Weighted clusters for the spin-1/2 XXZ model in a field on the J₁–J₂ face-centred cubic lattice, J = (1, 0.6), Δ = 2, h = 6

Spins 1/2 sit on the infinite J₁–J₂ face-centred cubic lattice. Its 3D cell has one site (A), and A(1,0,0) is A shifted by (1,0,0) cells. Each cell's nine bonds form two symmetry classes:
class 1, J₁ = 1: A–A(1,0,0), A–A(0,1,0), A–A(0,0,1), A–A(1,−1,0), A–A(1,0,1), A–A(0,1,1) (first neighbours, making a connected net)
class 2, J₂ = 0.6: A–A(1,1,1), A–A(1,−1,1), A–A(1,−1,−1) (second neighbours, making separate nets)
H = Σ J (SˣᵢSˣⱼ + SʸᵢSʸⱼ + Δ SᶻᵢSᶻⱼ) − h Σ Sᶻᵢ counts each bond once, with Δ = 2, h = 6 and ħ = 1. Bound the ground-state energy per site, e.

Bounds are rounded outwards (lower ones down, upper ones up), and a tiny safety margin can shift even round values. Gaps and percentages come from the printed numbers.

Let t₁, t₂ be the means of ⟨SˣSˣ + SʸSʸ⟩ over each class, z₁, z₂ those of ⟨SᶻSᶻ⟩ over each class and m that of ⟨Sᶻ⟩ over the sites. Then e = 6t₁ + 1.8 t₂ + 12z₁ + 3.6 z₂ − 6m. Let each bond take the field (5/13)|J| from each end. One bond splits by its total Sᶻ, with levels −1, 0, 3/26, 23/26 in class 1; −0.6, 0, 9/130, 69/130 in class 2. Term by term, e ≥ −6 × 1 − 3 × 0.6 = −7.8000.

Any state bounds e from above. These repeat a unit along the given cell vectors, perhaps with commuting or disjoint gates on top, so that interval arithmetic can evaluate them on the infinite lattice.
optimized unit | repeated by | e ≤
six unentangled spins | (2,−1,0) (1,0,2) (1,−2,0) | −1.3 + 10⁻⁶
six spins with 54 commuting gates exp(−iθSᶻSᶻ), one a bond, in local axes | (2,−1,0) (1,0,2) (1,−2,0) | −1.4097
one 12-site cluster | (2,−1,1) (1,2,1) (1,−1,−2) | −1.3599
one 12-site cluster joined by three 4-site gates | (2,−1,1) (1,2,1) (1,−1,−2) | −1.3848

For Anderson's cluster bound, spread one cell's total couplings, 6 for t₁, 1.8 for t₂, 12 for z₁, 3.6 for z₂ and −6 for m, over the matching terms in a cluster, to make an operator W. Averaged over its symmetry copies, ⟨W⟩ = e in the ground state, so e ≥ λ for its lowest eigenvalue λ. The weights can be tuned, and other terms added with weights that cancel over equivalent places, since neither changes that average. These are six of 50 clusters tried with tuned weights, each the best trade-off of bound and simplicity in its size range, except V, picked as a weaker contrast:
I, a 5-site simplex: A, A(1,0,0), A(0,0,−1), A(1,−1,0), A(0,−1,−1)
II, a 6-site simplex with one of its 38 neighbours: A, A(1,0,0), A(0,0,−1), A(1,−1,0), A(0,−1,−1), A(1,−1,−1), A(−1,−2,−2)
III, a tetrahedron with five of its 38 neighbours: A, A(1,0,0), A(0,−1,−1), A(1,−1,−1), A(−1,−2,−2), A(0,0,−1), A(1,−1,0), A(−1,−1,−1), A(0,−2,−2)
IV, a 6-site simplex with five of its 38 neighbours: A, A(1,0,0), A(0,0,−1), A(1,−1,0), A(0,−1,−1), A(1,−1,−1), A(−1,−2,−2), A(−1,−1,−1), A(0,−2,−1), A(−1,−1,−2), A(0,−2,−2)
V, a class-2 square with eight of its 49 neighbours: A, A(1,1,1), A(2,0,0), A(1,−1,−1), A(0,1,0), A(0,0,−1), A(1,1,0), A(1,−1,0), A(1,0,1), A(1,0,−1), A(2,−1,0), A(2,0,1)
VI, a 6-site simplex with six of its 38 neighbours and one further site: A, A(1,0,0), A(0,0,−1), A(1,−1,0), A(0,−1,−1), A(1,−1,−1), A(−1,−2,−2), A(2,1,1), A(−2,−3,−3), A(−1,−1,−1), A(0,−2,−1), A(−1,−1,−2), A(0,−2,−2)

The table has certified lower bounds on e, with the number of free weights in brackets. The gap is from a row's best bound to the best trial state's energy, relative to that energy's magnitude, 1.4097.
cluster | sites | bonds by class | equal weights | tuned weights | added pair terms | added three-site terms | gap | seconds
I | 5 | 8+2 | −2.4001 | −2.1709 (3) | none free | −2.1601 (7) | 53% | 0.2
II | 7 | 12+4 | −2.2649 | −1.8246 (11) | none free | −1.8197 (26) | 29% | 1
III | 9 | 16+7 | −2.3479 | −1.7811 (27) | −1.7798 (31) | −1.7486 (124) | 24% | 6
IV | 11 | 24+10 | −2.0851 | −1.7006 (10) | none free | −1.6814 (32) | 19% | 7
V | 12 | 24+12 | −2.1533 | none free | none free | none free | 53% | 1
VI | 13 | 24+12 | −2.4194 | −1.6998 (13) | −1.6989 (17) | not run | 21% | 14
On IV, tuned weights close 57% of the gap from −2.0851, added pair terms none and added three-site terms 2.8%. The 11 sites of IV beat the 12 of V by 0.4719.

Number the sites of II from 1 to 7. Each row's terms share its weight evenly.
for | terms | equal weight | mean in a ground state of that W | tuned weight
t₁ | 1–2, 2–3, 2–4, 2–6 | 2 | −0.207 | 2.039
t₁ | 1–3, 1–4, 3–6, 4–6 | 2 | 0.075 | 1.918
t₁ | 1–5, 3–5, 4–5, 5–6 | 2 | −0.167 | 2.043
t₂ | 1–6, 3–4 | 0.9 | 0.073 | 0.959
t₂ | 2–5 | 0.45 | 0.109 | 0.501
t₂ | 5–7 | 0.45 | −0.113 | 0.34
z₁ | 1–2, 2–3, 2–4, 2–6 | 4 | −0.168 | 3.47
z₁ | 1–3, 1–4, 3–6, 4–6 | 4 | 0.175 | 3.666
z₁ | 1–5, 3–5, 4–5, 5–6 | 4 | −0.184 | 4.864
z₂ | 1–6, 3–4 | 1.8 | 0.177 | 1.833
z₂ | 2–5 | 0.9 | 0.127 | 1.819
z₂ | 5–7 | 0.9 | −0.190 | −0.052
m | 1, 3, 4, 6 | −24/7 | 0.418 | −3.423
m | 2 | −6/7 | −0.290 | −1.103
m | 5 | −6/7 | −0.365 | −1.456
m | 7 | −6/7 | 0.485 | −0.018
Equal weights let m be −0.365 on site 5 but 0.485 on the equivalent site 7. Tuning gives these two terms the weights −1.5 and −0.018, and both means become 0.152 in a mixture of the tuned W's lowest states. For total Sᶻ = −1/2, 1/2, 3/2, 5/2, 7/2, W's lowest levels are −1.6916, −1.8245, −1.8248, −1.1875, 0.9000, and no other sector goes below the least of them. With these rounded weights, interval Cholesky factorization proves W ≥ −1.8248, so e ≥ −1.8248. The table's −1.8246 comes from a separate certificate, with the weights tuned to seven decimals.

The best lower bound is the table's entry for IV with added three-site terms, whose certificate isn't printed. So −1.6814 ≤ e ≤ −1.4097, which is 0.1097 to 0.3814 below the unentangled state's −1.3.
uncertified mean | optimum of cluster IV | best trial state | difference × coefficient in e
t₁ | −0.0523 | −0.0234 | 0.1734
t₂ | −0.0993 | −0.0155 | 0.1508
z₁ | −0.0033 | 0.0017 | 0.0600
z₂ | −0.0528 | −0.0732 | −0.0734
m | 0.1598 | 0.1664 | −0.0396
The last column adds up to 0.2712, which differs from cluster IV's gap of 0.2717 owing to rounding.

Retuning cluster IV, without added terms, at other values of h gives these bounds, beside some of its uncertified means:
h | e ≥ | m
0 | −1.3119 | 0.00
2 | −1.3524 | 0.04
4 | −1.4757 | 0.09
8 | −2.0522 | 0.19
10 | −2.4242 | 0.19
14 | −3.6023 | 0.34
Used as a trial state at another h, the original ground state has energy e + (−m)(h − 6), which can't be below that row's bound. Since e ≤ −1.4097, h = 10 gives m ≤ (−2.4242 + 1.4097)/(−4) ≤ 0.254 and h = 0 gives m ≥ (−1.3119 + 1.4097)/6 ≥ 0.016.